Counting the bound states of the well e^(−r) + e^(−5r)

In the continuum in three dimensions, H = −∇² + V(r) (ħ = 1, mass ½), with V(r) = −120(e^(−r) + e^(−5r)). For E = 0, −10 and −30, limit the number N(ℓ) of levels below E with angular momentum ℓ, and the total Σ(2ℓ + 1)N(ℓ).

Limits and their constants are rounded outwards to the digits shown (lower ones down, upper ones up), before being turned into whole counts. The tables' limits and the percentages come from the printed numbers.

In t = ln r, N(ℓ) counts the levels of −d²/dt² − q below −λ², where λ = ℓ + ½ and q = r²(E − V). At E = 0, q = 120r²(1 + e^(−4r))e^(−r), which peaks at r ≈ 2.0. As q ≤ 64.99 ≤ 8.5², only ℓ ≤ 7 can count (Hardy). Each nodal interval needs its own share of ∫q₊^p dt, where q₊ = max(q, 0) (Bargmann for p = 1, otherwise Glaser–Martin–Grosse–Thirring):
∫q₊ dt = 624/5 = 124.8, times 1/2, gives N ≤ 62.40/λ
∫q₊² dt = 415648/75 ≈ 5542.0, times 3/16, gives N ≤ 1040/λ³
∫q₊⁴ dt ≈ 1.6212×10⁷, times 945/8192, gives N ≤ 1871000/λ⁷
∫√q₊ dt ≈ 23.003, times 2/π, gives N ≤ 14.65, as V is monotonic (Calogero–Cohn)
Solvable wells in t, with y ∝ r^b, give both limits. Morse's c + A(2y − y²) has ⌈(√A − √(λ² − c))/|b| − ½⌉ levels. Pöschl and Teller's c + Ay/(1 + y)² has ⌈(√(A + b²/4) − 2√(λ² − c))/b − ½⌉ levels. A negative count means none. Interval arithmetic proves:
(a) Aimed at ℓ = 5, y = √(r/2) allows q ≥ −137.89 + 200(2y − y²), so N ≥ ⌈27.784 − 2√(λ² + 137.89)⌉.
(b) Aimed at ℓ = 0, y = r/2.5 allows q ≥ −2.95 + 56(2y − y²), so N ≥ ⌈6.983 − √(λ² + 2.95)⌉.
(c) Aimed at ℓ = 5, y = (r/1.9)^(5/2) allows q ≤ 17.47 + 200y/(1 + y)², so N ≤ ⌈5.179 − 4√(λ² − 17.47)/5⌉ for λ² > 17.47.
(d) Aimed at ℓ = 0, y = (r/1.4)² allows q ≤ 0.04 + 384y/(1 + y)², so N ≤ ⌈9.311 − √(λ² − 0.04)⌉.
The table has the three integral limits that depend on λ, which are to be rounded down, and the lettered ones, which are to be rounded up. Then come the range that all the limits prove, Calogero and Cohn's included, and the true N from a validated node count.
ℓ | p=1 | p=2 | p=4 | (a) | (b) | (c) | (d) | proved | N
0 | 124.8 | 8320 | 240000000 | 4.27 | 5.19 | none | 8.86 | 6–9 | 7
1 | 41.6 | 309 | 110000 | 4.10 | 4.70 | none | 7.83 | 5–8 | 6
2 | 24.96 | 66.6 | 3070 | 3.77 | 3.94 | none | 6.82 | 4–7 | 5
3 | 17.9 | 24.3 | 291 | 3.27 | 3.08 | none | 5.82 | 4–6 | 4
4 | 13.9 | 11.5 | 50.1 | 2.63 | 2.16 | 3.85 | 4.82 | 3–4 | 4
5 | 11.4 | 6.26 | 12.3 | 1.85 | 1.22 | 2.32 | 3.82 | 2–3 | 3
6 | 9.60 | 3.79 | 3.82 | 0.94 | 0.25 | 1.20 | 2.82 | 1–2 | 2
7 | 8.32 | 2.47 | 1.41 | −0.09 | −0.72 | 0.20 | 1.82 | 0–1 | 1
The total, 188, is bracketed by 6 + 15 + 20 + 28 + 27 + 22 + 13 = 131 and 9 + 24 + 35 + 42 + 36 + 33 + 26 + 15 = 220. For ℓ ≤ 7, Bargmann alone allows 961, and all the integrals 443. Numerically, as λ rises from ½, N drops at λ ≈ 1.224, 2.388, 3.474, 4.522, 5.552, 6.569 and 7.575. These have Σλ ≈ 31.304 and Σλ³ ≈ 1039.1, which are 50% and 99.9% of their Lieb–Thirring limits, 62.40 and 1040.

At E = −10, q = 10r²(−1 + 12e^(−r) + 12e^(−5r)), which peaks at r ≈ 1.3 and vanishes at 2.48. As q ≤ 38.73 ≤ 6.5², only ℓ ≤ 5 can count. The integrals are about 59.077, 1573.5, 1640000 and 14.042, so N ≤ 29.54/λ, 295.1/λ³, 189200/λ⁷ and 8.94.
(a) Aimed at ℓ = 4, y = r/1.3 allows q ≥ −15.67 + 53(2y − y²), so N ≥ ⌈6.780 − √(λ² + 15.67)⌉.
(b) Aimed at ℓ = 0, y = (r/1.4)^(5/4) allows q ≥ −1.15 + 38(2y − y²), so N ≥ ⌈4.431 − 4√(λ² + 1.15)/5⌉.
(c) Aimed at ℓ = 4, y = (r/1.2)³ allows q ≤ 10.11 + 128y/(1 + y)², so N ≤ ⌈3.305 − 2√(λ² − 10.11)/3⌉ for λ² > 10.11.
(d) Aimed at ℓ = 0, y = r² allows q ≤ 0.04 + 184y/(1 + y)², so N ≤ ⌈6.301 − √(λ² − 0.04)⌉.
ℓ | p=1 | p=2 | p=4 | (a) | (b) | (c) | (d) | proved | N
0 | 59.1 | 2370 | 24300000 | 2.79 | 3.48 | none | 5.85 | 4–6 | 4
1 | 19.7 | 87.5 | 11100 | 2.54 | 2.95 | none | 4.82 | 3–5 | 4
2 | 11.9 | 18.9 | 310 | 2.09 | 2.25 | none | 3.81 | 3–4 | 3
3 | 8.44 | 6.89 | 29.5 | 1.49 | 1.50 | 2.33 | 2.81 | 2–3 | 2
4 | 6.57 | 3.24 | 5.07 | 0.78 | 0.73 | 1.19 | 1.81 | 1–2 | 1
5 | 5.38 | 1.78 | 1.25 | 0.003 | −0.06 | 0.32 | 0.81 | 1 | 1
The total, 65, is bracketed by 4 + 9 + 15 + 14 + 9 + 11 = 62 and 6 + 15 + 20 + 21 + 18 + 11 = 91.

At E = −30, q = 30r²(−1 + 4e^(−r) + 4e^(−5r)), which peaks at r ≈ 0.80 and vanishes at 1.39. As q ≤ 16.72 ≤ 4.5², only ℓ ≤ 3 can count. The integrals are about 24.347, 281.17, 54786 and 8.8024, so N ≤ 12.18/λ, 52.72/λ³, 6320/λ⁷ and 5.61.
(a) Aimed at ℓ = 0, y = (r/0.8)^(5/4) allows q ≥ −1.02 + 17(2y − y²), so N ≥ ⌈2.798 − 4√(λ² + 1.02)/5⌉.
(b) Aimed at ℓ = 2, y = (r/0.7)³ allows q ≤ 3.69 + 60y/(1 + y)², so N ≤ ⌈2.130 − 2√(λ² − 3.69)/3⌉ for λ² > 3.69.
(c) Aimed at ℓ = 0, y = r/0.8 allows q ≤ 17(2y − y²), so N ≤ ⌈3.624 − λ⌉.
ℓ | p=1 | p=2 | p=4 | (a) | (b) | (c) | proved | N
0 | 24.4 | 422 | 809000 | 1.89 | none | 3.13 | 2–4 | 3
1 | 8.12 | 15.7 | 370 | 1.35 | none | 2.13 | 2–3 | 2
2 | 4.88 | 3.38 | 10.4 | 0.64 | 1.07 | 1.13 | 1–2 | 1
3 | 3.48 | 1.23 | 0.99 | −0.12 | 0.18 | 0.13 | 0 | 0
The total, 14, is bracketed by 2 + 6 + 5 = 13 and 4 + 9 + 10 = 23.